Free energy of the spin-½ Kitaev–Heisenberg model on the hyperhoneycomb lattice at T = 5

The infinite hyperhoneycomb lattice has sites A, B, C and D in each cell (x,y,z). With a bare letter meaning cell 0, the bonds of type 1 are the translates of A–B and C–D; those of type 2 are the translates of A–B(0,−1,0) and C–D(−1,0,0); those of type 3 are the translates of A–D(0,0,−1) and B–C. Each site has Pauli matrices X, Y, Z, and H is the sum of 2 XᵢXⱼ − YᵢYⱼ − ZᵢZⱼ over bonds of type 1, −XᵢXⱼ + 2 YᵢYⱼ − ZᵢZⱼ over bonds of type 2 and −XᵢXⱼ − YᵢYⱼ + 2 ZᵢZⱼ over bonds of type 3. Bound f = −T ln tr e^(−H/T) per site.

Bounds are rounded outwards (lower ones down, upper ones up). Gaps and their scale Δ come from the printed numbers, and Δ is rounded up.

Cover the lattice with copies of a tile of N sites. The product of their Gibbs states gives Nf ≤ −T ln tr e^(−H_tile/T) + ⟨cut bonds⟩ (Gibbs–Bogoliubov). For a lower bound, put bonds related by H's symmetries in one class, and divide each coupling in the tile by the share of its class that the tiles keep. H is then the mean of that tiling's symmetric images, and as f is concave in H, Nf is at least the scaled tile's free energy.

The tile 1 = A, 2 = B, 3 = C, 4 = D has these levels.
even number of ↓: the characteristic polynomial has the factor E⁴ − 60E² + 144E + 144, and the levels are −8.645, −2 − 2√2, −0.761, 0, −2 + 2√2, 4, 4.225, 5.181
odd number of ↓: −6, −1 − √13, 1 − √17, 1 − √5, −1 + √13, 1 + √5, 4, 1 + √17
With them unrounded, the trace is e^(1.73) + e^(6/5) + e^(0.97) + e^(0.92) + e^(0.62) + … ≈ 23.412, and the cut bonds average zero, so f ≤ −3.9415. Scaling 1–2, 2–3, 3–4 by 2 makes the trace e^(3.46) + e^(12/5) + e^(1.93) + e^(1.84) + e^(1.25) + … ≈ 65.65, so f ≥ −5.2305.

These are the bounds from the most compact tiles found, with times that leave out that search.
N | bonds kept | f ≥ | f ≤ | time
4 | 3 of 6 | −5.2305 | −3.9415 | 0.01 s
8 | 7 of 12 | −4.9616 | −4.0104 | 0.04 s

Now order the sites by z, then y, then x, then letter. Give each a shield, a few earlier sites, and let h be its bonds to earlier sites. By strong subadditivity, f is at least the mean over sites of ⟨h⟩ − T[S(site and shield) − S(shield)]. Each term alone is at least −T ln λmax(R), where R is e^(−h/T) traced over the site.
A has the earlier neighbours B(0,−1,0), D(0,0,−1), and R has eigenvalues 2.071, 2.693 (×2), 2.879. Its shield then grows by D(−1,0,0), D(0,1,−1).
B has the earlier neighbour A, and R = 2.283. Its shield then grows by D(−1,0,0), D(0,1,−1), D(0,2,−1).
C has the earlier neighbours B, D(−1,0,0), and R has eigenvalues 2.071, 2.693 (×2), 2.879. Its shield then grows by D(0,−1,0), D(1,1,−1).
D has the earlier neighbour C, and R = 2.283. Its shield then grows by D(0,−1,0), D(1,1,−1), B(1,−1,0).
So −(5/4) ln(2.879 × 2.283 × 2.879 × 2.283) gives f ≥ −4.71. The Markov entropy decomposition instead minimizes that mean over density matrices that agree wherever their images under H's symmetries overlap, with shields grown to k sites. Its gap to the best tiling's f ≤ −4.0104 is given relative to Δ = 0.971, the most that the best lower bound lets f lie below −T ln 2.
k | unknown averages | f ≥ | gap/Δ | time
1 | 8 | −4.5646 | 57% | 0.1 s
2 | 15 | −4.4723 | 48% | 0.1 s
3 | 119 | −4.4418 | 44% | 0.3 s
4 | 469 | −4.4360 | 44% | 1 s

These are some uncertified averages in the density matrices that attain those bounds, with a dash where none of them holds the sites.
average | k = 1 | k = 2 | k = 4
⟨XX⟩ on A, B | −0.403 | −0.404 | −0.397
⟨YY⟩ on A, B | 0.309 | 0.281 | 0.259
⟨ZZ⟩ on A, B | 0.335 | 0.287 | 0.262
⟨XX⟩ on A, D(0,0,−1) | 0.346 | 0.289 | 0.251
⟨ZZ⟩ on A, D(0,0,−1) | −0.400 | −0.402 | −0.384
⟨XX⟩ on B(0,−1,0), D(0,0,−1) | 0.271 | 0.168 | 0.044
⟨XX⟩ on A, D(−1,0,0) | – | −0.380 | −0.024
⟨XX⟩ on D, D(0,−1,0) | – | 0 | −0.005
⟨XX⟩ on C, D(0,−1,0) | – | 0 | 0.004

With translations as the only lattice symmetry, k = 3 gives −4.4448. For comparison, the high-temperature series −T ln 2 − (9/2)T⁻¹ − 3T⁻² + (63/4)T⁻³ is no bound. It is set beside the bounds on f here.
T | k = 3 ≥ | tiles ≤ | series
20 | −14.096 | −13.997 | −14.093
10 | −7.407 | −7.205 | −7.396
5 | −4.442 | −4.010 | −4.360
5/2 | −3.598 | −2.711 | −3.005
5/4 | −3.682 | −2.320 | 1.678